Three quarks of masses 1, 5 and 15 with a Coulomb strength of 0.6

In the 3D continuum (ħ = 1), with no exchange symmetry imposed, H = p₁²/2 + p₂²/10 + p₃²/30 + Σ (rᵢⱼ − 0.6/rᵢⱼ). Bound the lowest energy E at zero total momentum.

Final and intermediate bounds are rounded outwards (lower ones down, upper ones up), with their coefficients rounded in the safe direction. Gaps come from the printed numbers.

1. Sharing the kinetic energy. Each of these momenta is conjugate to its pair's separation, and is squared using p₁ + p₂ + p₃ = 0:
k₁₂ = 5p₁/6 − p₂/6, k₁₂² = 5p₁²/6 + p₂²/6 − 5p₃²/36
k₁₃ = 0.9p₁ − p₃/10, k₁₃² = 0.9p₁² − 0.09p₂² + p₃²/10
k₂₃ = 0.6p₂ − 0.4p₃, k₂₃² = −0.24p₁² + 0.6p₂² + 0.4p₃²
The kinetic energy is at least 0.32k₁₂² + 7k₁₃²/24 + 35k₂₃²/288, term by term:
p₁²: (5/6)·0.32 + 0.9·(7/24) − 0.24·(35/288) = 1/2
p₂²: (1/6)·0.32 − 0.09·(7/24) + 0.6·(35/288) = 0.1
p₃²: −(5/36)·0.32 + 0.1·(7/24) + 0.4·(35/288) = 1/30

2. The pairs. H is at least the sum of three pair Hamiltonians, each its ak² plus its potential. If φu > 0 and Q = r(h − ε)(φu)/φ ≥ 0, then h ≥ ε, by Barta's inequality. The polynomial u is the series solution of Q = 0, cut off and rounded down.
As 0.32 ≥ 1/3.13, pair 12 is at least h/3.13, with h = −∇² − 1.878/r + 3.13r.
ε = 2.18, φ = exp(−2.8r): Q = −ru″ − (2 − 5.6r)u′ + (3.722 − 10.02r + 3.13r²)u.
Then u = 1 + 1.861r + 1.221r² gives Q ≥ 0.002242r + 2.7025r² − 6.4095r³ + 3.8217r⁴ ≥ 0, as 6.4095² ≤ 4·2.7025·3.8217.
As 7/24 ≥ 1/3.43, pair 13 is at least h/3.43, with h = −∇² − 2.058/r + 3.43r.
ε = 2.11, φ = exp(−2.9r): Q = −ru″ − (2 − 5.8r)u′ + (3.742 − 10.52r + 3.43r²)u.
Then u = 1 + 1.87r + 1.22r² gives Q ≥ 0.002 + 0.00354r + 2.474r² − 6.421r³ + 4.184r⁴ ≥ 0, as 6.421² ≤ 4·2.474·4.184.
As 35/288 ≥ 1/8.23, pair 23 is at least h/8.23, with h = −∇² − 4.938/r + 8.23r.
ε = −1.97, φ = exp(−4.6r): Q = −ru″ − (2 − 9.2r)u′ + (4.262 − 19.19r + 8.23r²)u.
Then u = 1 + 2.13r + 1.58r² gives Q ≥ 0.002 + 0.00406r + 3.161r² − 12.80r³ + 13.00r⁴ ≥ 0, as 12.80² ≤ 4·3.161·13.00.
So E ≥ 2.18/3.13 + 2.11/3.43 − 1.97/8.23 ≥ 1.072.

3. A Gaussian. Take ψ = exp(−(r₁₂² + 2r₁₃² + 8r₂₃²)/2), and read its coefficients as conductances, with Laplacian
L = [3, −1, −2; −1, 9, −8; −2, −8, 10].
With node 3 grounded, its inverse is [9, 1; 1, 3]/26.
The resistances Rᵢⱼ are 10 (12), 9 (13) and 3 (23), over 26. Each component of rᵢⱼ has the variance Rᵢⱼ/2, so ⟨r⟩ = 2√(R/π) and ⟨1/r⟩ = 2/√(πR), while ⟨pᵢ²⟩ = 3Lᵢᵢ/2. The kinetic energy is (3/4)(3 + 9/5 + 10/15) = 4.1, Σ⟨1/r⟩ = 2√(26/π)·(1/√10 + 1/√9 + 1/√3) ≥ 7.0591, and Σ⟨r⟩ = 2(√10 + √9 + √3)/√(26π) ≤ 1.7470.

4. The upper bound. Stretching that state by t gives ⟨H⟩ ≤ 4.1/t² + 1.747t − 4.2354/t. At t = 1.2, E ≤ 1.415.

Result: 1.072 ≤ E ≤ 1.415. The gap is 12.0% of the trial state's kinetic energy, 4.1/1.2² ≈ 2.85. Exact pair levels, which guided each ε, would give 1.181, and a basis of Gaussians gives 1.231 (both uncertified).

Second case. With no exchange symmetry imposed, H = p₁²/2 + p₂²/10 + p₃²/30 + Σ (rᵢⱼ − 1/rᵢⱼ).

1. Sharing the kinetic energy.
k₁₂ = 0.85p₁ − 0.15p₂, k₁₂² = 0.85p₁² + 0.15p₂² − 0.1275p₃²
k₁₃ = 0.9p₁ − p₃/10, k₁₃² = 0.9p₁² − 0.09p₂² + p₃²/10
k₂₃ = 2p₂/3 − p₃/3, k₂₃² = −2p₁²/9 + 2p₂²/3 + p₃²/3
The kinetic energy is at least 0.3k₁₂² + 0.302k₁₃² + 0.123k₂₃², term by term:
p₁²: 0.85·0.3 + 0.9·0.302 − (2/9)·0.123 ≤ 1/2
p₂²: 0.15·0.3 − 0.09·0.302 + (2/3)·0.123 ≤ 0.1
p₃²: −0.1275·0.3 + 0.1·0.302 + (1/3)·0.123 ≤ 1/30

2. The pairs.
As 0.3 ≥ 1/3.34, pair 12 is at least h/3.34, with h = −∇² − 3.34/r + 3.34r.
ε = −0.41, φ = exp(−3.3r): Q = −ru″ − (2 − 6.6r)u′ + (3.26 − 10.48r + 3.34r²)u.
Then u = 1 + 1.63r + 0.931r² gives Q ≥ 0.0058r + 1.581r² − 4.313r³ + 3.109r⁴ ≥ 0, as 4.313² ≤ 4·1.581·3.109.
As 0.302 ≥ 1/3.32, pair 13 is at least h/3.32, with h = −∇² − 3.32/r + 3.32r.
ε = −0.38, φ = exp(−3.3r): Q = −ru″ − (2 − 6.6r)u′ + (3.28 − 10.51r + 3.32r²)u.
Then u = 1 + 1.64r + 0.948r² gives Q ≥ 0.0052r + 1.706r² − 4.519r³ + 3.147r⁴ ≥ 0, as 4.519² ≤ 4·1.706·3.147.
As 0.123 ≥ 1/8.14, pair 23 is at least h/8.14, with h = −∇² − 8.14/r + 8.14r.
ε = −13.97, φ = exp(−5.1r): Q = −ru″ − (2 − 10.2r)u′ + (2.06 − 12.04r + 8.14r²)u.
Then u = 1 + 1.03r gives Q ≥ 0.5878r − 4.262r² + 8.384r³ ≥ 0, as 4.262² ≤ 4·0.5878·8.384.
So E ≥ −0.41/3.34 − 0.38/3.32 − 13.97/8.14 ≥ −1.954.

3. A Gaussian. Take ψ = exp(−(r₁₂² + 2r₁₃² + 10r₂₃²)/2), and read its coefficients as conductances, with Laplacian
L = [3, −1, −2; −1, 11, −10; −2, −10, 12].
With node 3 grounded, its inverse is [11, 1; 1, 3]/32.
The resistances Rᵢⱼ are 12 (12), 11 (13) and 3 (23), over 32. The kinetic energy is (3/4)(3 + 11/5 + 12/15) = 9/2, Σ⟨1/r⟩ = 2√(32/π)·(1/√12 + 1/√11 + 1/√3) ≥ 7.4524, and Σ⟨r⟩ = 2(√12 + √11 + √3)/√(32π) ≤ 1.6981.

4. The upper bound. Stretching that state by t gives ⟨H⟩ ≤ 9/(2t²) + 1.6981t − 7.4524/t. At t = 1, E ≤ −1.254.

Result: −1.954 ≤ E ≤ −1.254. The gap is 15.6% of the trial state's kinetic energy, (9/2)/1² = 4.50. Exact pair levels would give −1.855, and a basis of Gaussians gives −1.726 (both uncertified).